Choosing operators to bound an ionization energy: one B–H σ bond and two B–N π bonds of iminoborane with its B–H3 bond stretched to 2.35 Å

Iminoborane (BH₂N, SMILES B=N), with its B–H3 bond stretched from 1.14 to 2.35 Å. It lies along z. Bond lengths in Å: B–N 1.24. We keep 6 electrons in 6 localized RHF/6-31G orbitals, and freeze the other 8. Filled in the mean field: 1 = σ(B–H3), 2 = πx(B–N), 3 = πy(B–N). Empty: 4 = πx*(B–N), 5 = πy*(B–N), 6 = σ*(B–H3).

Let a_p and b_p remove an up and a down electron from orbital p, and E_pq = a_p†a_q + b_p†b_q. Then H = Σ h_pq E_pq + ½ Σ (pq|rs) (E_pq E_rs − δ_qr E_ps) is defined by these rounded integrals, with h_pq = h_qp and (pq|rs) = (qp|rs) = (rs|pq). Any others are set to zero. That can drop small repulsion integrals, apart from their mean field, which we add to h. With that and the rounding, this H is only a model of the active space. Energies are in millihartree.
h11 = −1735, h22 = −2392, h33 = −2392, h44 = −1914, h55 = −1914, h66 = −1626, h16 = −270, h24 = 179, h35 = 179
(11|11) = 426, (11|22) = 230, (11|33) = 230, (11|44) = 300, (11|55) = 300, (11|66) = 442, (22|22) = 539, (22|33) = 492, (22|44) = 448, (22|55) = 417, (22|66) = 243, (33|33) = 539, (33|44) = 417, (33|55) = 448, (33|66) = 243, (44|44) = 464, (44|55) = 426, (44|66) = 316, (55|55) = 464, (55|66) = 316, (66|66) = 484
(12|12) = 6, (13|13) = 6, (14|14) = 27, (15|15) = 27, (16|16) = 162, (23|23) = 24, (24|24) = 118, (25|25) = 12, (26|26) = 6, (34|34) = 12, (35|35) = 118, (36|36) = 6, (45|45) = 19, (46|46) = 28, (56|56) = 28
(11|16) = −17, (11|24) = 52, (11|35) = 52, (22|16) = 75, (22|24) = −102, (22|35) = −88, (33|16) = 75, (33|24) = −88, (33|35) = −102, (44|16) = 106, (44|24) = −5, (44|35) = −9, (55|16) = 106, (55|24) = −9, (55|35) = −5, (66|16) = −32, (66|24) = 56, (66|35) = 56
(12|14) = 12, (12|26) = 6, (12|46) = 12, (13|15) = 12, (13|36) = 6, (13|56) = 12, (14|26) = 12, (14|46) = 27, (15|36) = 12, (15|56) = 27, (16|24) = 25, (16|35) = 25, (23|25) = −7, (23|34) = −7, (23|45) = 15, (24|35) = 95, (25|34) = 12, (25|45) = 2, (26|46) = 13, (34|45) = 2, (36|56) = 13

Let E₁ be the lowest energy of this finite-basis H for 6 electrons with total spin 0 (sector 1), and E₂ that for 5 electrons with total spin 1/2 (sector 2), in the same orbitals. To bound E₂ − E₁ we need both energies from both sides. ⟨H⟩ is linear in the moments γ_pq = ⟨E_pq⟩ and Γ(pq|rs) = ⟨E_pq E_rs⟩ − δ_qr γ_ps, the spin-free one- and two-electron reduced density matrices (RDMs). As H is real, we can take the state to be real, with γ_pq = γ_qp and Γ(pq|rs) = Γ(rs|pq) = Γ(qp|sr). Minimizing ⟨H⟩ over all values of the moments that meet a chosen set of necessary conditions is a semidefinite program, and gives a lower bound (the variational 2-RDM method, or bootstrap).

Our operators are the excitations E_pq, the triplet excitations M_pq = √6 b_p†a_q, the singlet pairs S_pq = b_q a_p + b_p a_q, the triplet pairs T_pq = √6 a_q a_p, the hole pairs S† and T†, and c_p = √2 a_p and c†. The square roots only clear fractions. Averaging a state over all directions of its spin leaves γ and Γ unchanged, so we always do so, for trial states too. Then γ and Γ determine the averages of our operators' products. Normal ordering gives
⟨E_pq†E_rs⟩ = δ_pr γ_qs + Γ(qp|rs)
⟨M_pq†M_rs⟩ = 3δ_pr γ_qs − Γ(qp|rs) − 2Γ(qs|rp)
⟨S_pq†S_rs⟩ = Γ(pr|qs) + Γ(ps|qr)
⟨T_pq†T_rs⟩ = Γ(pr|qs) − Γ(ps|qr)
For holes, add 2δ_pq w_rs + 2δ_rs w_pq − δ_ps w_rq − δ_rq w_ps to each Γ(pq|rs), where w = δ − γ.

The N-representability conditions that we impose are:
- Sum rules, two for the number of electrons and one for the total spin: in sector 1, Σ γ_pp = 6, Σ_r Γ(pq|rr) = 5γ_pq and Σ_r Γ(pr|rq) = −γ_pq, and in sector 2, Σ γ_pp = 5, Σ_r Γ(pq|rr) = 4γ_pq and Σ Γ(pq|qp) = −4.
- Box bounds: 0 ≤ γ_pp ≤ 2, 0 ≤ Γ(pp|qq) ≤ 4, and any other γ is within ±1 and Γ within ±2.
- ⟨A†A⟩ ≥ 0 for each single operator A above.
- The square O†O has ⟨O†O⟩ ≥ 0 for every real combination O of the operators in a chosen basis, so that their moment matrix ⟨A†B⟩ is positive semidefinite. It has a block for each type of operator, and the constant 1 counts as type E. Complete blocks give the P (S, T), Q (S†, T†) and G (E, M) conditions.

This H is small enough to diagonalize, so we do that first. To make a trial state for each sector, we take the main kets of its exact lowest state, and optimize and round their amplitudes. Each trial state, which we don't normalize, gives an upper bound. In its kets, pq creates the singlet pair a_p†b_q† + a_q†b_p†, pp creates a_p†b_p†, and a lone p creates a_p†.
ψ₁ = 100|11 22 33⟩ − 37|22 33 66⟩ − 12|11 22 55⟩ − 12|11 33 44⟩ − 6|11 24 35⟩ + 4|12 33 46⟩ + 4|13 22 56⟩ + 4|22 55 66⟩ + 4|33 44 66⟩ + 2|11 22 35⟩ + 2|11 23 45⟩ + 2|11 24 33⟩ + 2|11 24 55⟩ + 2|11 35 44⟩ + 2|11 44 55⟩ − 2|16 22 33⟩ + 2|24 35 66⟩ + |16 22 35⟩ + |16 24 33⟩ − |22 33 44⟩ − |22 33 55⟩ − |23 45 66⟩ − |24 55 66⟩ − |35 44 66⟩
Its energy is U₁ ≈ −7916.581, and its correlation energy, counted from its first ket, is 119. The orbitals hold 1.75, 1.95, 1.95, 0.05, 0.05 and 0.25 electrons.

ψ₂ = 50|11 22 3⟩ − 16|22 66 3⟩ − 8|11 22 5⟩ + 6|16 22 3⟩ − 4|11 24 3⟩ − 4|11 44 3⟩ − 2|11 24 5⟩ + 2|11 44 5⟩ + 2|12 46 3⟩ − 2|22 55 3⟩ + 2|22 66 5⟩ − |16 22 5⟩ + |24 66 3⟩ + |24 66 5⟩ + |44 66 3⟩
Its energy is U₂ ≈ −7481.826, and its correlation energy, counted from the determinant of its most occupied natural orbitals, is 71. The orbitals hold 1.79, 1.97, 0.97, 0.03, 0.03 and 0.21 electrons. We also solve each sector with complete blocks beforehand, and use those bounds and the exact energies to decide when to stop.

Each sector's gap is its U minus its lower bound, a gain is a rise of that bound, and the window on E₂ − E₁ is the sum of the two gaps. We use one basis for both sectors. We start with the operators that come nearest to annihilating ψ₁:
Block E: E14, E15, E21, E23, E24, E25, E26, E31, E32, E34, E35, E36, E44, E45, E54, E55, E64, E65
Block M: all but M12, M13, M16, M41, M42, M43, M46, M51, M52, M53, M56, M61, M62 and M63
Block S: all but S11, S12, S13, S22, S23, S26, S33, S36 and S66
Block S†: all but S11†, S14†, S15†, S44†, S45†, S46†, S55†, S56† and S66†
Block T: all but T12, T13, T23, T26 and T36
Block T†: all but T14†, T15†, T45†, T46† and T56†
Block c: c4, c5, c6
Block c†: c1†, c2†, c3†
The bounds are then −10516 and −10819.

At each step we look for single operators or groups of up to three that would rule out either sector's minimizer, and shortlist them by cheap estimates that use the trial states. We try each candidate by solving both sectors again, and keep the one that narrows the window most per operator. Those that we show or work through are picked afterwards: the winner, the best for each sector alone, and a sample that favours the better ones. We give each with the lowest eigenvalue that its block would have at each sector's minimizer. It can gain only where that is negative. Choices are made before rounding, and ties or very near ties are broken arbitrarily. Gains, losses and computed bounds follow from the rounded gaps, so a very small gain or loss shows as zero. Moments, matrix entries, weights and other diagnostics are each rounded from unrounded values, so they can disagree in the last digits, or show as zero when small. Numbers are computed in floating point unless they are called proved. Proved bounds are rounded outwards, and their differences come from the printed numbers. By the minimizer we mean the optimal moments, taken near their analytic centre if they aren't unique.

The dual solution is a certificate: it writes ⟨H⟩ as the bound plus nonnegative terms, such as weighted squares. A term's slack is its value in ψ, so the slacks add up to the gap and show where the bound, or ψ, falls short. In a tight certificate, an operator's square can therefore have a large weight only if the operator nearly annihilates ψ. A certificate's split into squares isn't unique, so squares that we quote in different places can come from different splits.

Step 1. The gaps are 2599 and 3337. We try 25 candidates, and show 9.
Sector 1. Terms with most slack, taking at most one from each block: 190(2 + Γ(24|35)) has 330; 162(2 + Γ(16|16)) has 220; 118(2 + Γ(24|24)) has 209.
Sector 2. Terms with most slack: 190(2 + Γ(24|35)) has 364; 118(2 + Γ(35|35)) has 236; 162(2 + Γ(16|16)) has 234.
Sector 2. The off-diagonal moments that lower the minimizer's energy most, relative to ψ₂, are Γ(22|35) = 2 (−0.29 in ψ₂; coefficient −176 in ⟨H⟩, counting every term with this moment), Γ(24|33) = 2 (−0.14 in ψ₂; coefficient −176 in ⟨H⟩), Γ(24|35) = −2 (−0.08 in ψ₂; coefficient 190 in ⟨H⟩) and Γ(16|22) = −2 (0.29 in ψ₂; coefficient 150 in ⟨H⟩).
The minimizer in sector 2 has Γ(16|66) = 2 (−0.07 in ψ₂; coefficient −64 in ⟨H⟩), Γ(11|16) = 2 (0.21 in ψ₂; coefficient −34 in ⟨H⟩), Γ(16|16) = −2 (−0.56 in ψ₂; coefficient 162 in ⟨H⟩), Γ(11|11) = 0, Γ(11|66) = 0.35, Γ(16|61) = −0.31 and Γ(66|66) = 0. For O = S11 − S16 + S66,
⟨O†O⟩ = 2Γ(11|11) + [Γ(11|66) + Γ(16|61)] + 2Γ(66|66) − 4Γ(11|16) + 4Γ(16|16) − 4Γ(16|66) = 0.00 + 0.04 + 0.00 − 8.00 − 8.00 − 8.00 = −23.96, against 1.1 in ψ₂.
add | eigenvalue in sector 1 | in sector 2 | gain in sector 1 | in sector 2
E16 | −1.7 | −2.1 | 117 | 156
E16, E53 | −4.2 | −4.4 | 670 | 740
E53 | −2.1 | −2.2 | 413 | 477
M12 | −7.5 | −7.9 | 151 | 144
M42 | −6.6 | −6.7 | 239 | 263
M61 | −11 | −12 | 276 | 473
S11 | −5.1 | −6.8 | 96 | 356
S11, S66 | −10 | −12 | 665 | 1198
T23 | −1.2 | −4.0 | 0 | 184
We keep S11 and S66. To see why S66 and S11 go together, note that S66|22 66 3⟩ = S11|11 22 3⟩. These kets have amplitudes −16 and 50 in ψ₂, so they cancel in S66 + 0.32 S11. Its square averages to 0.0016 in ψ₂, against 0.36 for S66 alone. The new certificate in sector 2 has S11 in the square of S16 − 0.87 S66 − 0.66 S11 − 0.15 S44 + …, with weight 70, and its cross terms with S11 supply all of the coefficient 162 of Γ(16|16) in ⟨H⟩.

Step 2. The gaps are 1934 and 2139. We try 24 candidates, and show 7.
Sector 1. Off the diagonal, the energy is lowered most by Γ(24|35) = −2 (−0.26 in ψ₁; coefficient 190 in ⟨H⟩), Γ(16|22) = −2 (−0.04 in ψ₁; coefficient 150 in ⟨H⟩) and Γ(16|33) = −2 (−0.04 in ψ₁; coefficient 150 in ⟨H⟩).
Sector 2. Slack in each block or other part of the certificate, leaving out any that rounds to zero: box bounds 1851, single operators 68, E 14, M 6, S 31, S† 93, T 4, T† 72.
The minimizer in sector 2 has Γ(25|34) = −2 (0.04 in ψ₂; coefficient 24 in ⟨H⟩), Γ(24|35) = −2 (−0.08 in ψ₂; coefficient 190 in ⟨H⟩), γ33 = 0.75, γ44 = 0.65, Γ(22|44) = 0.07, Γ(24|42) = 0.06, Γ(33|55) = 0.07 and Γ(35|53) = 0.06. For O = M24 − M53,
⟨O†O⟩ = [3γ44 − 2Γ(22|44) − Γ(24|42)] + [3γ33 − 2Γ(33|55) − Γ(35|53)] + 2[Γ(24|35) + 2Γ(25|34)] = 1.75 + 2.05 − 12.00 = −8.20, against 3.0 in ψ₂.
add | eigenvalue 1 | eigenvalue 2 | gain 1 | gain 2
E16 | −2.1 | −2.2 | 144 | 140
E42 | −2.1 | −2.3 | 414 | 486
E42, E61, E66 | −6.0 | −6.1 | 741 | 779
M16 | −8.9 | −8.1 | 243 | 172
M53 | −6.4 | −6.8 | 221 | 247
S26 | −3.8 | −3.8 | 98 | 105
S46† | −4.0 | −3.8 | 95 | 94
We keep E42, which moves an electron from πx(B–N) to πx*(B–N).

Step 3. The gaps are 1520 and 1653. We try 20 candidates, and show 8.
Sector 1. Slack by part: box bounds 1176, single operators 109, E 151, M 12, S 46, S† 13, T 1, T† 12.
Sector 1. Terms with most slack: 118(2 + Γ(35|35)) has 209; the square of E42 + 0.89 E35 + 0.56 E24 − 0.28 E55 + … with weight 106 has 150; 50(2 + Γ(16|42)) has 101.
The minimizer in sector 2 has Γ(16|24) = −2 (−0.06 in ψ₂; coefficient 50 in ⟨H⟩), Γ(14|26) = −2 (−0.07 in ψ₂; coefficient 24 in ⟨H⟩), γ11 = 1.07, γ66 = 0.96, Γ(11|44) = 0.91, Γ(14|41) = −0.51, Γ(22|66) = 1.17 and Γ(26|62) = −0.06. For O = M26 − 0.9 M41,
⟨O†O⟩ = [3γ66 − 2Γ(22|66) − Γ(26|62)] + 0.81[3γ11 − 2Γ(11|44) − Γ(14|41)] + 1.8[Γ(14|26) + 2Γ(16|24)] = 0.60 + 1.54 − 10.80 = −8.66, against 3.9 in ψ₂.
add | eigenvalue 1 | eigenvalue 2 | gain 1 | gain 2
E16 | −3.2 | −2.9 | 269 | 257
E61 | −2.9 | −2.9 | 255 | 255
M16 | −8.9 | −7.8 | 240 | 169
M41 | −5.2 | −4.8 | 130 | 106
M61 | −7.8 | −7.6 | 209 | 170
S33 | −8.0 | −8.3 | 266 | 374
S36 | −3.7 | −3.8 | 102 | 107
S11†, S55†, S66† | −10 | −9.3 | 508 | 236
We keep S33, which takes a singlet pair from πy(B–N).

Step 4. The gaps are 1254 and 1279. We try 23 candidates, and show 8.
Sector 2. Slack by part: box bounds 767, single operators 32, E 250, M 6, S 29, S† 106, T 1, T† 88.
Sector 2. Terms with most slack: the square of E42 + 0.76 E35 + 0.47 E24 − 0.37 E44 + … with weight 125 has 231; 50(2 + Γ(16|42)) has 100.
The minimizer in sector 2 has Γ(26|26) = −2 (0.00 in ψ₂; coefficient 6 in ⟨H⟩), γ22 = 0.71 (1.97 in ψ₂), γ66 = 0.97, Γ(22|66) = 1.05 and Γ(26|62) = 0.02. For O = M62 − 0.9 M26,
⟨O†O⟩ = [3γ22 − 2Γ(22|66) − Γ(26|62)] + 0.81[3γ66 − 2Γ(22|66) − Γ(26|62)] + 5.4Γ(26|26) = 0.01 + 0.64 − 10.80 = −10.15, against 5.3 in ψ₂.
add | eigenvalue 1 | eigenvalue 2 | gain 1 | gain 2
E16 | −3.2 | −2.9 | 269 | 252
E16, E22, E61 | −5.9 | −4.4 | 481 | 397
E16, E61, E66 | −5.9 | −5.7 | 458 | 399
E61 | −2.8 | −2.9 | 254 | 250
M62 | −7.9 | −8.9 | 137 | 151
M63 | −5.1 | −5.7 | 118 | 124
S22 | −7.2 | −7.2 | 78 | 112
S26 | −3.8 | −3.7 | 114 | 103
We keep E16, which moves an electron from σ*(B–H3) to σ(B–H3).

Step 5. The gaps are 985 and 1027. We try 20 candidates, and show 10.
The minimizer in sector 2 has Γ(26|26) = −2 (0.00 in ψ₂; coefficient 6 in ⟨H⟩), Γ(22|22) = 0 (1.95 in ψ₂) and Γ(66|66) = 0.00. For O = S22 + S66,
⟨O†O⟩ = 2Γ(22|22) + 2Γ(66|66) + 4Γ(26|26) = 0.00 + 0.00 − 8.00 = −8.00, against 4.2 in ψ₂.
add | eigenvalue 1 | eigenvalue 2 | gain 1 | gain 2
E43 | −1.9 | −2.0 | 75 | 72
E53 | −1.9 | −1.8 | 154 | 108
M16 | −6.6 | −6.0 | 175 | 135
M16, M53, M61 | −10 | −10 | 381 | 313
M51 | −5.0 | −5.1 | 113 | 110
M52 | −6.3 | −5.4 | 86 | 79
M61 | −6.2 | −6.3 | 163 | 143
M63 | −5.1 | −5.7 | 117 | 131
S22 | −7.1 | −7.2 | 76 | 116
S23 | −2.5 | −2.8 | 66 | 91
We keep M16, which moves an electron from σ*(B–H3) to σ(B–H3) and flips its spin.

Step 6. The gaps are 810 and 892. We try 22 candidates, and show 10.
Sector 1. Terms with most slack: the square of E42 + 0.88 E35 + 0.55 E24 − 0.31 E55 + … with weight 108 has 154; the square of S33 + 0.85 S55 + 0.54 S16 + 0.08 S44 + … with weight 34 has 107; 50(2 + Γ(16|35)) has 98.
Sector 1. Off the diagonal, the energy is lowered most by γ24 = −1 (0.02 in ψ₁; coefficient 358 in ⟨H⟩), Γ(16|22) = −2 (−0.04 in ψ₁; coefficient 150 in ⟨H⟩) and Γ(16|33) = −1.67 (−0.04 in ψ₁; coefficient 150 in ⟨H⟩).
The minimizer in sector 1 has Γ(15|36) = −2 (−0.09 in ψ₁; coefficient 24 in ⟨H⟩), Γ(16|35) = −2 (−0.04 in ψ₁; coefficient 50 in ⟨H⟩), γ11 = 1.03, γ55 = 0.86, Γ(11|66) = 0.06, Γ(16|61) = 0.00, Γ(33|55) = 0.11 and Γ(35|53) = 0.11. For O = M35 − 0.9 M61,
⟨O†O⟩ = [3γ55 − 2Γ(33|55) − Γ(35|53)] + 0.81[3γ11 − 2Γ(11|66) − Γ(16|61)] + 1.8[2Γ(15|36) + Γ(16|35)] = 2.25 + 2.41 − 10.80 = −6.14, against 4.0 in ψ₁.
add | eigenvalue 1 | eigenvalue 2 | gain 1 | gain 2
E11, E53, E66 | −5.1 | −3.9 | 300 | 256
E22, E33, E66 | −3.5 | −5.0 | 158 | 104
M51 | −5.2 | −4.8 | 116 | 114
M53 | −6.0 | −6.2 | 112 | 112
M61 | −6.4 | −6.4 | 152 | 127
M62 | −5.8 | −7.4 | 18 | 41
M63 | −5.2 | −5.8 | 119 | 133
S23 | −2.5 | −2.7 | 70 | 92
S11†, S55†, S66† | −6.9 | −6.7 | 254 | 81
S56† | −3.4 | −3.5 | 91 | 85
We keep M61, which moves an electron from σ(B–H3) to σ*(B–H3) and flips its spin. The new certificate in sector 1 has M61 in the square of M55 + 0.78 M44 − 0.72 M61 + 0.45 M35 + …, with weight 19, and its cross terms with M61 supply all of the coefficient 24 of Γ(15|36) in ⟨H⟩.

Step 7. The gaps are 658 and 765. We try 20 candidates, and show 8.
The minimizer in sector 1 has Γ(25|34) = −2 (0.07 in ψ₁; coefficient 24 in ⟨H⟩) and Γ(22|33) = 0.84 (3.81 in ψ₁). For A = S23† and B = S45†,
⟨A†A⟩ = 2 − γ22 − γ33 + Γ(22|33) + Γ(23|32) = 0.30
⟨A†B⟩ = Γ(24|35) + Γ(25|34) = −2.85, ⟨B†B⟩ = 2 − γ44 − γ55 + Γ(44|55) + Γ(45|54) = 0.58
So O = A + B has ⟨O†O⟩ = −4.8, against 1.6 in ψ₁.
add | eigenvalue 1 | eigenvalue 2 | gain 1 | gain 2
E53 | −1.8 | −1.8 | 129 | 87
M12 | −5.8 | −5.7 | 16 | 14
M42 | −5.2 | −4.5 | 76 | 56
M62 | −5.6 | −7.1 | 16 | 30
M63 | −2.3 | −3.1 | 34 | 54
S22 | −7.1 | −7.3 | 70 | 110
S11†, S55†, S66† | −6.9 | −6.3 | 198 | 66
S45† | −2.9 | −2.2 | 107 | 64
We keep E53, which moves an electron from πy(B–N) to πy*(B–N).

Step 8. The gaps are 529 and 678. We try 20 candidates, and show 6.
Sector 1. Off the diagonal, the energy is lowered most by γ24 = −0.86 (0.02 in ψ₁; coefficient 358 in ⟨H⟩), Γ(16|22) = −1.62 (−0.04 in ψ₁; coefficient 150 in ⟨H⟩) and Γ(16|33) = −1.56 (−0.04 in ψ₁; coefficient 150 in ⟨H⟩).
The minimizer in sector 1 has Γ(25|25) = −2 (0.00 in ψ₁; coefficient 12 in ⟨H⟩), γ22 = 0.91, γ55 = 0.87, Γ(22|55) = 0.80 and Γ(25|52) = −0.53. For O = M25 − M52,
⟨O†O⟩ = [3γ55 − 2Γ(22|55) − Γ(25|52)] + [3γ22 − 2Γ(22|55) − Γ(25|52)] + 6Γ(25|25) = 1.54 + 1.66 − 12.00 = −8.80, against 5.8 in ψ₁.
add | eigenvalue 1 | eigenvalue 2 | gain 1 | gain 2
M52 | −5.9 | −5.5 | 70 | 79
S22 | −7.2 | −7.3 | 74 | 126
S11† | −4.3 | −3.6 | 118 | 13
S45† | −2.9 | −2.0 | 91 | 59
S55† | −3.4 | −2.7 | 50 | 35
T14†, T46† | −1.4 | −2.5 | 10 | 11
We keep S22, which takes a singlet pair from πx(B–N).

Step 9. The gaps are 455 and 552. We try 22 candidates, and show 10.
The minimizer in sector 2 has Γ(25|34) = −2 (0.04 in ψ₂; coefficient 24 in ⟨H⟩) and Γ(22|33) = 0.51 (1.92 in ψ₂). For A = S23† and B = S45†,
⟨A†A⟩ = 2 − γ22 − γ33 + Γ(22|33) + Γ(23|32) = 0.46
⟨A†B⟩ = Γ(24|35) + Γ(25|34) = −2.66, ⟨B†B⟩ = 2 − γ44 − γ55 + Γ(44|55) + Γ(45|54) = 1.06
So O = A + 0.9B has ⟨O†O⟩ = −3.5, against 1.5 in ψ₂.
add | eigenvalue 1 | eigenvalue 2 | gain 1 | gain 2
E43 | −1.7 | −1.5 | 52 | 50
E52 | −1.7 | −1.5 | 52 | 50
M13, M63 | −3.4 | −2.2 | 46 | 7
M52 | −2.4 | −1.9 | 49 | 45
S23 | −2.5 | −2.4 | 60 | 66
S36 | −0.59 | −1.0 | 4 | 6
S11† | −1.9 | −0.36 | 100 | 2
S45† | −2.8 | −2.2 | 89 | 75
T23 | 0 | −0.71 | 0 | 17
T14†, T46† | −1.1 | −0.49 | 7 | 0
We keep S45†, which puts a singlet pair into πx*(B–N) and πy*(B–N). The new certificate in sector 1 has S45† in the square of S23† − 0.88 S25† − 0.88 S34† + 0.71 S45†, with weight 17, and its cross terms with S45† supply all of the coefficient 24 of Γ(25|34) in ⟨H⟩.

Step 10. The gaps are 366 and 477. We try 26 candidates, and show 7.
The minimizer in sector 1 has γ55 = 0.91 (0.05 in ψ₁) and Γ(22|33) = 0.97 (3.81 in ψ₁). For A = T23†, B = T45† and C = T25†,
⟨A†A⟩ = 6 − 3γ22 − 3γ33 + Γ(22|33) − Γ(23|32) = 1.00
⟨A†B⟩ = Γ(24|35) − Γ(25|34) = −2.05, ⟨B†B⟩ = 6 − 3γ44 − 3γ55 + Γ(44|55) − Γ(45|54) = 2.22
⟨A†C⟩ = −3γ35 + Γ(22|35) − Γ(23|52) = 0.95, ⟨B†C⟩ = −3γ24 + Γ(24|55) − Γ(25|54) = 1.67, ⟨C†C⟩ = 6 − 3γ22 − 3γ55 + Γ(22|55) − Γ(25|52) = 1.39
So O = A + 0.9B − 0.8C has ⟨O†O⟩ = −3.9, against 4.2 in ψ₁.
add | eigenvalue 1 | eigenvalue 2 | gain 1 | gain 2
1 | −0.83 | −0.45 | 41 | 32
E52 | −0.83 | −0.48 | 14 | 12
M42 | −0.88 | −1.0 | 14 | 15
M63 | −1.3 | −2.1 | 4 | 6
S11† | −1.8 | −0.26 | 90 | 2
S44† | −0.94 | −0.20 | 23 | 6
T45† | −2.2 | −1.4 | 66 | 81
We keep T45†, which puts a triplet pair into πx*(B–N) and πy*(B–N).

Step 11. The gaps are 300 and 396. We try 23 candidates, and show 10.
The minimizer in sector 2 has Γ(35|66) = −2 (−0.02 in ψ₂; coefficient 112 in ⟨H⟩), γ33 = 1.20, γ35 = 0.02, γ55 = 0.30, Γ(33|66) = 0.65, Γ(36|63) = 0.00, Γ(36|65) = 0.89, Γ(55|66) = 0.39 and Γ(56|65) = −0.24. For O = M65 − 0.7 M63,
⟨O†O⟩ = [3γ55 − 2Γ(55|66) − Γ(56|65)] + 0.49[3γ33 − 2Γ(33|66) − Γ(36|63)] − 1.4[3γ35 − 2Γ(35|66) − Γ(36|65)] = 0.36 + 1.13 − 4.44 = −2.95, against 1.9 in ψ₂.
add | eigenvalue 1 | eigenvalue 2 | gain 1 | gain 2
E61 | −0.26 | −0.20 | 15 | 14
E66 | −3.6 | −3.6 | 30 | 28
M12 | −2.1 | −1.4 | 7 | 4
M51 | −1.7 | −0.64 | 16 | 0
M62 | −1.7 | −2.1 | 9 | 9
M63 | −1.7 | −2.1 | 9 | 9
S26 | −0.59 | −0.76 | 3 | 6
S36 | −0.59 | −0.76 | 3 | 6
S11† | −1.7 | −0.88 | 60 | 3
S66† | −0.66 | −0.16 | 33 | 0
We keep S11†, which puts a singlet pair into σ(B–H3).

Step 12. The gaps are 240.0 and 393. We try 18 candidates, and show 6.
Sector 1. Terms with most slack: the square of E24 + E35 + 0.79 E42 + 0.79 E53 + … with weight 35 has 48; the square of M24 + M35 − 0.9 M61 − 0.81 M66 + … with weight 8.2 has 37; the square of S16 + 0.88 S44 + 0.88 S55 − 0.67 S24 + … with weight 17 has 31.
Sector 2. Terms with most slack: the square of S24 − 0.49 S22 − 0.36 S44 + 0.08 S35 + … with weight 106 has 122; the square of T23† − 0.52 T25† + 0.52 T34† + 0.2 T45† with weight 111 has 82.
The minimizer in sector 1 has Γ(11|11) = 0.91 (1.74 in ψ₁). For A = S11† and B = S66†,
⟨A†A⟩ = 4 − 4γ11 + 2Γ(11|11) = 0.00
⟨A†B⟩ = 2Γ(16|16) = −1.31, ⟨B†B⟩ = 4 − 4γ66 + 2Γ(66|66) = 2.06
So O = A + 0.5B has ⟨O†O⟩ = −0.80, against 0.062 in ψ₁.
add | eigenvalue 1 | eigenvalue 2 | gain 1 | gain 2
E11 | −1.8 | −1.6 | 17.8 | 17
E66 | −3.4 | −3.6 | 30.7 | 28
M63 | −1.4 | −2.1 | 7.5 | 8
S36 | −0.56 | −0.88 | 8.9 | 11
S66† | −0.90 | −0.32 | 55.8 | 9
T36 | −2.3 | −2.1 | 10.3 | 7
We keep S66†, which puts a singlet pair into σ*(B–H3). Note that S11†|22 33 66⟩ = S66†|11 22 33⟩. These kets have amplitudes −37 and 100 in ψ₁, so they cancel in S11† + 0.37 S66†. Its square averages to 0.0020 in ψ₁, against 0.48 for S11† alone. The new certificate in sector 1 has S66† in the square of S11† − 0.85 S16† + 0.41 S66† + 0.15 S24† + …, with weight 46, and its cross terms with S66† supply 75 of the coefficient 162 of Γ(16|16) in ⟨H⟩.

Step 13. The gaps are 184.2 and 384. We try 18 candidates, and show 5.
The minimizer in sector 2 has Γ(22|35) = 0.62 (−0.29 in ψ₂; coefficient −176 in ⟨H⟩) and Γ(24|35) = −0.51 (−0.08 in ψ₂; coefficient 190 in ⟨H⟩). For A = S45, B = S25 and C = S23,
⟨A†A⟩ = Γ(44|55) + Γ(45|54) = 0.04
⟨A†B⟩ = Γ(24|55) + Γ(25|54) = 0.03, ⟨B†B⟩ = Γ(22|55) + Γ(25|52) = 0.10
⟨A†C⟩ = Γ(24|35) + Γ(25|34) = −0.36, ⟨B†C⟩ = Γ(22|35) + Γ(23|52) = 0.31, ⟨C†C⟩ = Γ(22|33) + Γ(23|32) = 0.78
So O = A − 0.7B + 0.6C has ⟨O†O⟩ = −0.36, against 0.43 in ψ₂.
add | eigenvalue 1 | eigenvalue 2 | gain 1 | gain 2
E66 | −3.7 | −3.6 | 29.1 | 28
M56 | −2.6 | −2.5 | 12.4 | 9
M63 | −1.6 | −2.4 | 7.0 | 10
S23 | −0.13 | −0.30 | 1.6 | 17
T23 | −0.10 | −0.73 | 0.3 | 21
We keep E66, which counts the electrons in σ*(B–H3).

Step 14. The gaps are 155.1 and 356. We try 23 candidates, and show 9.
Sector 1. Terms with most slack: the square of E24 + E35 + 0.79 E42 + 0.79 E53 + … with weight 40 has 55; the square of S44 + S55 + 0.99 S16 + 0.57 S22 + … with weight 14 has 25; the square of M24 + M35 + 0.58 M44 + 0.58 M55 + … with weight 14 has 22.
Sector 1. Off the diagonal, the energy is lowered most by Γ(22|35) = 0.58 (0.05 in ψ₁; coefficient −176 in ⟨H⟩), Γ(24|33) = 0.58 (0.05 in ψ₁; coefficient −176 in ⟨H⟩) and Γ(22|24) = 0.27 (0.02 in ψ₁; coefficient −204 in ⟨H⟩).
The minimizer in sector 1 has Γ(22|22) = 1.313 (1.92 in ψ₁), Γ(24|24) = −0.59 (−0.23 in ψ₁; coefficient 118 in ⟨H⟩), γ22 = 1.576, γ44 = 0.42 and Γ(44|44) = 0.35. For O = S22† + 0.4 S44†,
⟨O†O⟩ = [4 − 4γ22 + 2Γ(22|22)] + 0.16[4 − 4γ44 + 2Γ(44|44)] + 1.6Γ(24|24) = 0.322 + 0.483 − 0.944 = −0.139, against 0.31 in ψ₁.
add | eigenvalue 1 | eigenvalue 2 | gain 1 | gain 2
1, E11 | −0.55 | −1.1 | 88.1 | 276
E11, E22 | −1.1 | −1.8 | 85.1 | 245
E11, E22, E33 | −1.3 | −2.1 | 94.1 | 277
M13 | −0.59 | −1.0 | 0.8 | 2
M51 | −0.57 | −0.39 | 4.6 | 0
M62 | −0.13 | −0.47 | 0.1 | 0
S12 | −0.42 | −0.48 | 4.3 | 5
S44† | −0.25 | −0.062 | 3.7 | 1
T14† | −0.59 | −0.14 | 0.5 | 0
We keep the constant and E11. The sum E11 + E66 counts the electrons in σ(B–H3) and σ*(B–H3) together, and that number fluctuates much less than its parts: its variance is 0.0054 in ψ₂, against 0.35 for E11 alone. The new certificate in sector 2 has E11 in the square of E24 + E35 + 0.96 E66 + 0.96 E11 − 1.57 + …, with weight 96.

Step 15. The gaps are 67.0 and 80.0. We try 20 candidates, and show 10.
Sector 1. Terms with most slack: the square of E16 + 0.82 E24 + 0.82 E35 − 1.59 + … with weight 44 has 30; the square of M24 + M35 − 0.42 M61 − 0.24 M44 + … with weight 20 has 15.
Sector 2. Slack by part: E 36, M 19, S 14, S† 8, T 1, T† 2.
The minimizer in sector 1 has Γ(16|24) = −0.57 (−0.04 in ψ₁; coefficient 50 in ⟨H⟩), Γ(16|35) = −0.57 (−0.04 in ψ₁; coefficient 50 in ⟨H⟩), γ11 = 1.65, γ44 = 0.09, γ55 = 0.09, Γ(16|61) = 0.00, Γ(24|42) = 0.01, Γ(24|53) = 0.09 and Γ(35|53) = 0.01. For O = E24 + E35 + 0.6 E61,
⟨O†O⟩ = [γ44 + Γ(24|42)] + [γ55 + Γ(35|53)] + 0.36[γ11 + Γ(16|61)] + 2Γ(24|53) + 1.2Γ(16|24) + 1.2Γ(16|35) = 0.10 + 0.10 + 0.59 + 0.18 − 0.68 − 0.68 = −0.39, against 0.81 in ψ₁.
add | eigenvalue 1 | eigenvalue 2 | gain 1 | gain 2
E13 | −0.14 | −0.092 | 5.5 | 0.1
E61 | −0.40 | −0.25 | 28.4 | 18.8
M41 | −0.32 | −0.083 | 1.2 | 0.0
M42 | −0.30 | −0.17 | 9.8 | 1.8
M42, M53 | −0.58 | −0.35 | 16.9 | 4.1
M53 | −0.30 | −0.17 | 9.8 | 1.8
M63 | −0.29 | −0.12 | 1.2 | 0.3
S12 | −0.30 | −0.29 | 8.6 | 7.1
S46† | −0.29 | −0.13 | 6.5 | 0.0
T26 | −0.063 | −0.20 | 0.1 | 0.1
We keep E61, which moves an electron from σ(B–H3) to σ*(B–H3). Note that E16|22 33 66⟩ = E61|11 22 33⟩. These kets have amplitudes −37 and 100 in ψ₁, so they cancel in E16 + 0.37 E61. Its square averages to 0.0036 in ψ₁, against 0.24 for E16 alone. The new certificate in sector 1 has E61 in the square of E16 − 0.41 E66 + 0.39 E61 + 0.77 + …, with weight 112, and its cross terms with E61 supply 87 of the coefficient 162 of Γ(16|16) in ⟨H⟩.

With 17 operators added, the gaps are 38.6 and 61.2. We stop here to keep the program small. Complete blocks would leave 9.85 and 29.33. This is what each of the earlier choices is now worth:
operators | loss in sector 1 if removed | in sector 2
S11, S66 | 219.2 | 258
E42 | 50.1 | 49.8
S33 | 29.2 | 30.5
E16 | 72.2 | 53.9
M16 | 89.4 | 92.1
M61 | 77.3 | 82.1
E53 | 50.1 | 49.8
S22 | 29.2 | 30.5
S45† | 19.0 | 33.0
T45† | 0.0 | 0.1
S11† | 0.5 | 8.0
S66† | 0.4 | 7.4
E66 | 108.5 | 292
1, E11 | 102.0 | 282

The sum-of-squares certificate for the conditions that we chose, rounded to rational numbers and verified in exact arithmetic, proves E₁ ≥ −7955.2. These are some of its main squares:
weight | operator | slack
202 | E66 + 0.98 E11 + 0.48 E24 − 2.01 + … | 1.6
123 | E35 + 0.44 E24 + 0.35 E16 + 0.26 E44 + … | 2.8
75 | E16 + 0.37 E61 + 0.13 E44 + 0.13 E55 + … | 0.5
36 | M44 + M55 − 0.88 M16 + 0.38 M22 + … | 2.8
The sum E11 + E66 counts the electrons in σ(B–H3) and σ*(B–H3) together, and that number fluctuates much less than its parts: its variance is 0.0007 in ψ₁, against 0.42 for E66 alone.

The sum-of-squares certificate for the conditions that we chose, rounded to rational numbers and verified in exact arithmetic, proves E₂ ≥ −7543.1. These are some of its main squares:
weight | operator | slack
200 | S16 − 0.29 S66 − 0.21 S11 + 0.07 S44 + … | 0.3
140 | E35 + 0.69 E66 + 0.67 E11 − 1.09 + … | 13
48 | S66 + 0.43 S11 + 0.23 S44 + 0.23 S55 + … | 2
41 | S11† − 0.24 S16† + 0.23 S66† + … | 1
Note that S16|16 22 3⟩ = S11|11 22 3⟩. These kets have amplitudes 6 and 50 in ψ₂, so they cancel in S16 − 0.12 S11. Its square averages to 0.0013 in ψ₂, against 0.052 for S16 alone.

With the trial states, we have proved −7955.2 ≤ E₁ ≤ −7916.5 and −7543.1 ≤ E₂ ≤ −7481.8, and so 373.4 ≤ E₂ − E₁ ≤ 473.4. In particular, sector 1 is the lower. This holds for this rounded H, and is not a bound for the real molecule. Our earlier diagonalization gave E₂ − E₁ ≈ 432.0.